Cutting planes from counting electrons and coupling spins: 5 electrons in 6 orbitals of KAl⁻ at 3.00 Å

KAl⁻, with its nuclei 3.00 Å apart along z. We keep 5 electrons in 6 delocalized ROHF/def2-SVP orbitals of the quartet, named by their main parts, and freeze the other 28. Filled in the mean field: 1 = σ(K–Al). Half filled: 2 = s(K), 3 = px(Al), 4 = py(Al). Empty: 5 = pz(Al) − σ*(K–Al), 6 = pz(Al) + σ*(K–Al).

H = Σ h_pq E_pq + ½ Σ (pq|rs)(E_pq E_rs − δ_qr E_ps), where E_pq = a_p†a_q + b_p†b_q, and a and b annihilate up and down electrons. Our bounds are for this finite model, defined by these rounded integrals, with h_pq = h_qp, (pq|rs) = (qp|rs) = (rs|pq) and all others zero. Repulsion integrals under 2 were replaced by their mean field. All energies are in millihartree.
h11 = −1166, h22 = −474, h33 = −877, h44 = −877, h55 = −866, h66 = −615, h12 = 36, h15 = 5, h16 = 122, h25 = 118, h26 = −46, h56 = −131
(11|11) = 330, (11|22) = 117, (11|33) = 276, (11|44) = 276, (11|55) = 285, (11|66) = 216, (22|22) = 160, (22|33) = 115, (22|44) = 115, (22|55) = 125, (22|66) = 129, (33|33) = 262, (33|44) = 234, (33|55) = 238, (33|66) = 193, (44|44) = 262, (44|55) = 238, (44|66) = 193, (55|55) = 270, (55|66) = 199, (66|66) = 178
(12|12) = 4, (13|13) = 56, (14|14) = 56, (15|15) = 59, (16|16) = 29, (23|23) = 3, (24|24) = 3, (25|25) = 15, (26|26) = 12, (34|34) = 14, (35|35) = 15, (36|36) = 11, (45|45) = 15, (46|46) = 11, (56|56) = 25
(11|12) = −18, (11|15) = 5, (11|16) = −51, (11|25) = −39, (11|26) = 12, (11|56) = 49, (22|12) = 5, (22|15) = −12, (22|16) = −5, (22|25) = 13, (22|26) = −11, (22|56) = −14, (33|12) = −11, (33|16) = −32, (33|25) = −31, (33|26) = 13, (33|56) = 31, (44|12) = −11, (44|16) = −32, (44|25) = −31, (44|26) = 13, (44|56) = 31, (55|12) = −14, (55|15) = 13, (55|16) = −32, (55|25) = −34, (55|26) = 7, (55|56) = 40, (66|12) = −4, (66|15) = −15, (66|16) = −27, (66|25) = −16, (66|26) = 6, (66|56) = 19
(12|15) = −13, (12|25) = 5, (12|56) = −7, (13|35) = −4, (13|36) = 2, (14|45) = −4, (14|46) = 2, (15|16) = 19, (15|25) = −7, (15|26) = −5, (15|56) = 5, (16|25) = 3, (16|56) = −13, (23|35) = −4, (23|36) = 2, (24|45) = −4, (24|46) = 2, (25|26) = −9, (25|56) = −12, (26|56) = 2

How far can a lower bound on the energy E of the lowest quartet be raised by linear inequalities that can be derived by hand, with no new matrix conditions? The variational 2-RDM (two-electron reduced density matrix) lower bound, or bootstrap, is a semidefinite program. Its unknowns are the one- and two-body moments (expectation values), and it minimizes ⟨H⟩ under conditions that the true state meets. The moments that it finds, the minimizer, need not be those of any state. They can be taken real, and averaged over spin rotations and the changes of orbitals' signs that leave H unchanged. For an open shell, averaging over rotations makes the program smaller but the bound weaker. We start with the sum rules ⟨N⟩ = 5, ⟨E_pq N⟩ = 5⟨E_pq⟩ and ⟨S²⟩ = 15/4, and with ⟨O†O⟩ ≥ 0 for every O that removes two electrons (the P condition), adds two (Q) or moves one (G). At each step we try several further conditions, and keep the cheapest that gains at least half as much as the best.

For orbital 1, say, n1 = E11, m1 = 2 − n1, q1 = n1 − 1, S1 is its spin, and z1, s1 and d1 project on zero, single and double occupation. A configuration lists the number of electrons in each orbital. The upper bound comes from a truncated configuration-interaction (CI) trial state, here CI in the configurations 211100, 011120, 011111, 111110, 011102 and 021110, at −2575.320. Its main configurations, with their weights rounded down, are 211100 97.3%, 011120 1.6%, 111110 0.36%, 011111 0.35%, 011102 0.16%, 021110 0.08%. We build several such states with the help of full CI, which is affordable here, and pick one with a small error. Full CI also guides the search, by showing how much is left to gain. Numbers are computed in floating point unless they are called proved. Proved bounds are rounded outwards. Unproved energies and gains can be off by 1 in their last digit, as we round them so that they add up. Working uses the printed numbers, an expectation value given without working uses the unrounded moments, and a 0 may be a small number rounded.

Step 1. P, Q and G give −2582.315, which leaves a gap of 6.995. We show a few of the moments, rounded, in units of 10⁻⁴. We mostly pick ones that differ a lot from the trial state's, or that a test below depends on.
moment | meaning | trial state | minimizer
n5 | electrons in orbital 5 | 407 | 1194
z1 | σ(K–Al) empty | 224 | 526
S1·S4 | spin correlation of σ(K–Al) and py(Al) | 7 | 263
S2·S5 | spin correlation of s(K) and orbital 5 | 6 | −436
S3·S5 | spin correlation of px(Al) and orbital 5 | 3 | 261
S4·S5 | spin correlation of py(Al) and orbital 5 | 3 | 261
E51² | a pair from σ(K–Al) to orbital 5 | −2521 | −3549
Against the trial state, the minimizer changes the terms of H that move no electrons by +13.61. Among the others, it saves most on moving a pair from σ(K–Al) to orbital 5 (−6.07), then an electron from s(K) to orbital 5 (−5.27), then an electron from orbital 5 to orbital 6 (−1.85).

To find the numbered tests, we scan thousands of simple inequalities at the minimizer, and pick a few that it breaks, favouring short ones with a large estimated gain.

(1) Let T = S3 + S4, the spin of px(Al) and py(Al), and R = S − T. They must couple to spin 3/2, so T·S = ½(S² + T² − R²) is 0 if T² = 0, and otherwise has these ranges: T² = ¾, −¾ to 5/4; T² = 2, −3/2 to 5/2. So 1 + 2 T² − 2 T·S ≥ 0.
⟨T·R⟩ = ⟨S1·S3 + S2·S3 + S3·S5 + S3·S6 + S1·S4 + S2·S4 + S4·S5 + S4·S6⟩ = 263 + 2340 + 261 + 43 + 263 + 2340 + 261 + 43 = 5814
With T·S = T² + T·R, ⟨1 + 2 T² − 2 T·S⟩ = ⟨1 − 2 T·R⟩ = 10000 − 2(5814) = −1628, which is impossible. The trial state gives 69.

(2) An odd number of electrons in py(Al) leaves a net spin. With Y = q4 and T = 2 S1 − S4, Y + 2Tz is odd, so its square is at least 1, and averaging over rotations gives 3Y² + 4T² ≥ 3.
⟨Y²⟩ = ⟨1 − s4⟩ = 10000 − 9670 = 330
⟨T²⟩ = ⟨3 s1 + ¾ s4 − 4 S1·S4⟩ = 3(49) + ¾(9670) − 4(263) = 6347.5
⟨3Y² + 4T² − 3⟩ = 3(330) + 4(6347.5) − 30000 = −3620, which is impossible. The trial state gives 321.

(3) While σ(K–Al) holds one electron, the other orbitals have spin 1 or 2, to make 3/2 in all. Then S1·S = ½(S² + S1² − (S − S1)²) is 5/4 or −¾. So S1·S ≤ (5/4) s1.
⟨S1·S⟩ = ⟨¾ s1 + S1·S2 + S1·S3 + S1·S4 + S1·S5 + S1·S6⟩ = ¾(49) + 32 + 263 + 263 + 16 + (−4) ≈ 607
⟨(5/4) s1 − S1·S⟩ = (5/4)(49) − 607 ≈ −546, which is impossible. The trial state gives 1.4.

A condition's cost is its number of Lagrange multipliers: one for an equation or inequality, and r(r + 1)/2 for each spin block with r rows, which makes 2034 for P, Q and G. Its gain is the rise in the bound when we add it and solve again.
condition | cost | gain
(1) alone | 1 | 0.870
(2) alone | 1 | 1.585
(3) alone | 1 | 0.972
(1), (2) and (3) | 3 | 2.883
(3) for every choice of orbitals | 6 | 2.637
(1) for every choice of orbitals | 15 | 0.888
(2) for every choice of orbitals | 30 | 1.720
We keep (2) alone, and the gap falls to 5.410.

Step 2.
moment | meaning | trial state | minimizer
n5 | electrons in orbital 5 | 407 | 1101
q3q4 | excess electrons in px(Al) times excess electrons in py(Al) | 0 | −163
S1·S3 | spin correlation of σ(K–Al) and px(Al) | 7 | 247
S2·S5 | spin correlation of s(K) and orbital 5 | 6 | −377
E52 | an electron from s(K) to orbital 5 | −38 | −881

(4) The spin of px(Al) can couple to σ(K–Al) only while that holds one electron, and S1·S3 is −¾ in a singlet and ¼ in a triplet. So S1·S3 ≤ ¼ s1.
⟨¼ s1 − S1·S3⟩ = ¼(254) − 247 = −183.5, which is impossible. The trial state gives 1.8.

(5) X = −q3 − q4, or 2 less the electrons in px(Al) and py(Al), takes integer values, so X² ≥ X.
⟨X⟩ = ⟨−q3 − q4⟩ = −(−236) − (−309) = 545
⟨X²⟩ = ⟨2 − s3 − s4 + 2 q3q4⟩ = 20000 − 9762 − 9688 + 2(−163) = 224
⟨½X(X − 1)⟩ = ½(224) − ½(545) = −160.5, which is impossible. The trial state gives 0.

(6) W = S1·S6 − 3 S1·S3 vanishes unless σ(K–Al) has an unpaired electron. If only orbital 6 has one too, W ≥ −¾, and if only 3 has, W ≥ −¾. If both have, W is −½ in the quartet and ½ ± ½√13 in the doublets. So, rounding down, W ≥ −(11/8) s1.
⟨(11/8) s1 + S1·S6 − 3 S1·S3⟩ = (11/8)(254) + (−11) − 3(247) ≈ −403, which is impossible. The trial state gives 28.1.

condition | cost | gain
(4) alone | 1 | 1.592
(5) alone | 1 | 0.123
(6) alone | 1 | 1.003
(3) alone | 1 | 0.174
(4), (5) and (6) | 3 | 1.752
(3) for every choice of orbitals | 6 | 1.441
(5) for every choice of orbitals | 15 | 0.123
(4) for every choice of orbitals | 30 | 2.568
(6) for every choice of orbitals | 120 | 1.794
We keep (4) alone, and the gap falls to 3.818.

Step 3.
moment | meaning | trial state | minimizer
q2 | excess electrons in s(K) | 9 | 202
q2n5 | excess electrons in s(K) times electrons in orbital 5 | 9 | −226
S1·S4 | spin correlation of σ(K–Al) and py(Al) | 7 | 169
S2·S5 | spin correlation of s(K) and orbital 5 | 6 | −223
E52 | an electron from s(K) to orbital 5 | −38 | −703

(7) An odd number of electrons in orbitals 5 and 6 leaves a net spin. With Y = 2 q2 + n5 + n6 − 1 and T = S5 + S6, Y + 2Tz is odd, so 3Y² + 4T² ≥ 3.
⟨Y²⟩ = ⟨5 − 4 q2 − n5 − n6 − 4 s2 + 2 d5 + 2 d6 + 4 q2n5 + 4 q2n6 + 2 n5n6⟩ = 50000 − 4(202) − 897 − 160 − 4(9769) + 2(276) + 2(41) + 4(−226) + 4(−74) + 2(139) = 8771
⟨T²⟩ = ⟨¾ s5 + ¾ s6 + 2 S5·S6⟩ = ¾(346) + ¾(78) + 2(−3) = 312
⟨3Y² + 4T² − 3⟩ = 3(8771) + 4(312) − 30000 = −2439, which is impossible. The trial state gives 104.

(8) An orbital that is empty or doubly occupied acts as a spin ½ (Anderson's pseudospin), which adding a pair flips. W = ¼[(n1 − 1)(n2 − 1) + (E12² + E21²)] is a product of the pseudospins of σ(K–Al) and s(K). It is ¼ or −¾ if neither is singly occupied, and otherwise 0. So W ≤ ¼(1 − s2).
⟨¼(1 − s2) − W⟩ = ⟨¼ − ¼ q2 − ¼ s2 + ¼ m1q2 − ½ E21²⟩ = 2500 − ¼(202) − ¼(9769) + ¼(−159) − ½(45) = −55, which is impossible. The trial state gives 4.3.

(9) The spin of py(Al) can couple to σ(K–Al) only while that holds one electron. So S1·S4 ≤ ¼ s1.
⟨¼ s1 − S1·S4⟩ = ¼(225) − 169 ≈ −113, which is impossible. The trial state gives 1.8.

condition | cost | gain
(7) alone | 1 | 0.118
(8) alone | 1 | 0.145
(9) alone | 1 | 0.790
(7), (8) and (9) | 3 | 0.894
(3) for every choice of orbitals | 6 | 0.660
(8) for every choice of orbitals | 30 | 0.145
(9) for every choice of orbitals | 30 | 0.976
(7) for every choice of orbitals | 60 | 0.119
(6) for every choice of orbitals | 120 | 0.648
We keep (9) alone, and the gap falls to 3.028.

Step 4.
moment | meaning | trial state | minimizer
q3 | excess electrons in px(Al) | 0 | −168
q3q4 | excess electrons in px(Al) times excess electrons in py(Al) | 0 | −132
S3·S5 | spin correlation of px(Al) and orbital 5 | 3 | 123
S4·S5 | spin correlation of py(Al) and orbital 5 | 3 | 123
E51 | an electron from σ(K–Al) to orbital 5 | 201 | −32
Against the trial state, the minimizer changes the terms of H that move no electrons by +5.14. Among the others, it saves most on moving an electron from σ(K–Al) to orbital 5 (−1.22), then a pair from σ(K–Al) to orbital 5 (−1.21), then two electrons from σ(K–Al) and s(K) to orbitals 5 and 6 (−1.15).

(10) X = −q2 − q3 − q4, or 3 less the electrons in s(K), px(Al) and py(Al), takes integer values, so X² ≥ X.
⟨X⟩ = ⟨−q2 − q3 − q4⟩ = −108 − (−168) − (−168) = 228
⟨X²⟩ = ⟨3 − s2 − s3 − s4 + 2 q2q3 + 2 q2q4 + 2 q3q4⟩ = 30000 − 9878 − 9831 − 9831 + 2(−24) + 2(−24) + 2(−132) = 100
⟨½X(X − 1)⟩ = ½(100) − ½(228) = −64, which is impossible. The trial state gives 8.7.

(11) While orbital 5 holds one electron, the other orbitals have spin 1 or 2, to make 3/2 in all. Then S5·S = ½(S² + S5² − (S − S5)²) is 5/4 or −¾. So S5·S ≤ (5/4) s5.
⟨S5·S⟩ = ⟨¾ s5 + S1·S5 + S2·S5 + S3·S5 + S4·S5 + S5·S6⟩ = ¾(233) + 6 + 0 + 123 + 123 + (−8) ≈ 419
⟨(5/4) s5 − S5·S⟩ = (5/4)(233) − 419 ≈ −128, which is impossible. The trial state gives 50. Mixing in 128/178 ≈ 72% of the trial state would repair it, so alone it can close at most that much of the gap.

(12) An odd number of electrons in σ(K–Al) and orbital 5 leaves a net spin. With Y = m1 − 2 q3 − 2 q4 − n5 − 1 and T = S1 − S5, Y + 2Tz is odd, so 3Y² + 4T² ≥ 3.
⟨Y²⟩ = ⟨9 − m1 + 4 q3 + 4 q4 + 3 n5 + 2 z1 − 4 s3 − 4 s4 + 2 d5 − 4 m1q3 − 4 m1q4 − 2 m1n5 + 8 q3q4 + 4 q3n5 + 4 q4n5⟩ = 90000 − 639 + 4(−168) + 4(−168) + 3(714) + 2(301) − 4(9831) − 4(9831) + 2(240) − 4(−18) − 4(−18) − 2(1125) + 8(−132) + 4(−26) + 4(−26) = 9223
⟨T²⟩ = ⟨¾ s1 + ¾ s5 − 2 S1·S5⟩ = ¾(38) + ¾(233) − 2(6) ≈ 191
⟨3Y² + 4T² − 3⟩ = 3(9223) + 4(191) − 30000 = −1567, which is impossible. The trial state gives 168.

A triangle inequality says that the probabilities of an occupation pattern on three spin orbitals and of its opposite have a nonnegative sum.
condition | cost | gain
(10) alone | 1 | 0.061
(11) alone | 1 | 0.069
(12) alone | 1 | 0.088
(10), (11) and (12) | 3 | 0.168
(11) for every choice of orbitals | 6 | 0.380
(3) for every choice of orbitals | 6 | 0.380
(10) for every choice of orbitals | 20 | 0.061
(6) for every choice of orbitals | 120 | 0.006
all triangle inequalities | 440 | 0.100
The last addition has cut the gain of (6) for every choice of orbitals from 0.648 to 0.006. We keep (11) for every choice of orbitals, and the gap falls to 2.648.

Step 5.
moment | meaning | trial state | minimizer
n5 | electrons in orbital 5 | 407 | 764
m1n5 | holes in σ(K–Al) times electrons in orbital 5 | 778 | 1090
q3q4 | excess electrons in px(Al) times excess electrons in py(Al) | 0 | −168
S3·S6 | spin correlation of px(Al) and orbital 6 | 0 | 32
E51 | an electron from σ(K–Al) to orbital 5 | 201 | 66

(13) An odd number of electrons in σ(K–Al) and orbital 6 leaves a net spin. With Y = m1 − 2 q2 − 2 n5 − n6 + 1 and T = S1 + S6, Y + 2Tz is odd, so 3Y² + 4T² ≥ 3.
⟨Y²⟩ = ⟨5 + 3 m1 − 4 q2 − n6 + 2 z1 − 4 s2 + 8 d5 + 2 d6 − 4 m1q2 − 4 m1n5 − 2 m1n6 + 8 q2n5 + 4 q2n6 + 4 n5n6⟩ = 50000 + 3(619) − 4(73) − 154 + 2(284) − 4(9912) + 8(188) + 2(40) − 4(−85) − 4(1090) − 2(286) + 8(−86) + 4(−70) + 4(141) = 8919
⟨T²⟩ = ⟨¾ s1 + ¾ s6 + 2 S1·S6⟩ = ¾(50) + ¾(73) + 2(−10) ≈ 72
⟨3Y² + 4T² − 3⟩ = 3(8919) + 4(72) − 30000 = −2955, which is impossible. The trial state gives 0.

(14) The spin of px(Al) can couple to orbital 6 only while that holds one electron. So S3·S6 ≤ ¼ s6.
⟨¼ s6 − S3·S6⟩ = ¼(73) − 32 = −13.75, which is impossible. The trial state gives 9.1. So alone it can close at most 13.75/22.85 ≈ 60% of the gap.

(15) X = q2 − q3 − q4 takes integer values, so X² ≥ X.
⟨X⟩ = ⟨q2 − q3 − q4⟩ = 73 − (−187) − (−187) = 447
⟨X²⟩ = ⟨3 − s2 − s3 − s4 − 2 q2q3 − 2 q2q4 + 2 q3q4⟩ = 30000 − 9912 − 9812 − 9812 − 2(−8) − 2(−8) + 2(−168) = 160
⟨½X(X − 1)⟩ = ½(160) − ½(447) = −143.5, which is impossible. The trial state gives 0.

condition | cost | gain
(13) alone | 1 | 0.194
(14) alone | 1 | 0.013
(15) alone | 1 | 0.092
(13), (14) and (15) | 3 | 0.196
(3) for every choice of orbitals | 6 | 0.000
(14) for every choice of orbitals | 30 | 0.039
(15) for every choice of orbitals | 60 | 0.092
all triangle inequalities | 440 | 0.135
We keep (13) alone, and the gap falls to 2.454.

Erdahl's T1 condition is ⟨O†O + OO†⟩ ≥ 0 for any sum O of products of three annihilators. The three-body terms cancel. T2 is like T1, but for products of a creator followed by two annihilators. T2′ extends T2 by letting each of its two squares add its own single annihilators, on any of the same orbitals, to O.
These five additions cost 10, and close 65% of the gap. Leaving out each addition in turn would lose 0.000, 0.971, 0.551, 0.432 and 0.194. So (2) could now be dropped. For comparison, P, Q and G would leave 1.688 with all of T1 at a cost of 2695, or 0.565 with all of T2′ at a cost of 30201. On top of all of T2′, our inequalities would still gain 0.002, so it doesn't imply them all.

For the member of the multiplet with Sz = S, which S₊ annihilates, instead of the average over rotations, P, Q and G alone would cost 5772 and leave an energy gap of 0.473.

For the conditions that we kept, the Lagrange multipliers write H as a constant plus terms with nonnegative expectation values (a sum-of-squares certificate, too long to print). Rounding them and the trial state, checking in exact arithmetic and rounding the result outwards proves −2577.775 ≤ E ≤ −2575.320.
Evaluating the certificate in the trial state shows where the remaining gap is, rounded so as to add up: 0.562 in P, 0.191 in Q, 1.462 in G, 0.016 in (4), 0.016 in (9) and 0.207 in (11) for every choice of orbitals. The other conditions have under 0.001 each. Full CI gives −2575.778, so 0.458 of the gap is the trial state's own error.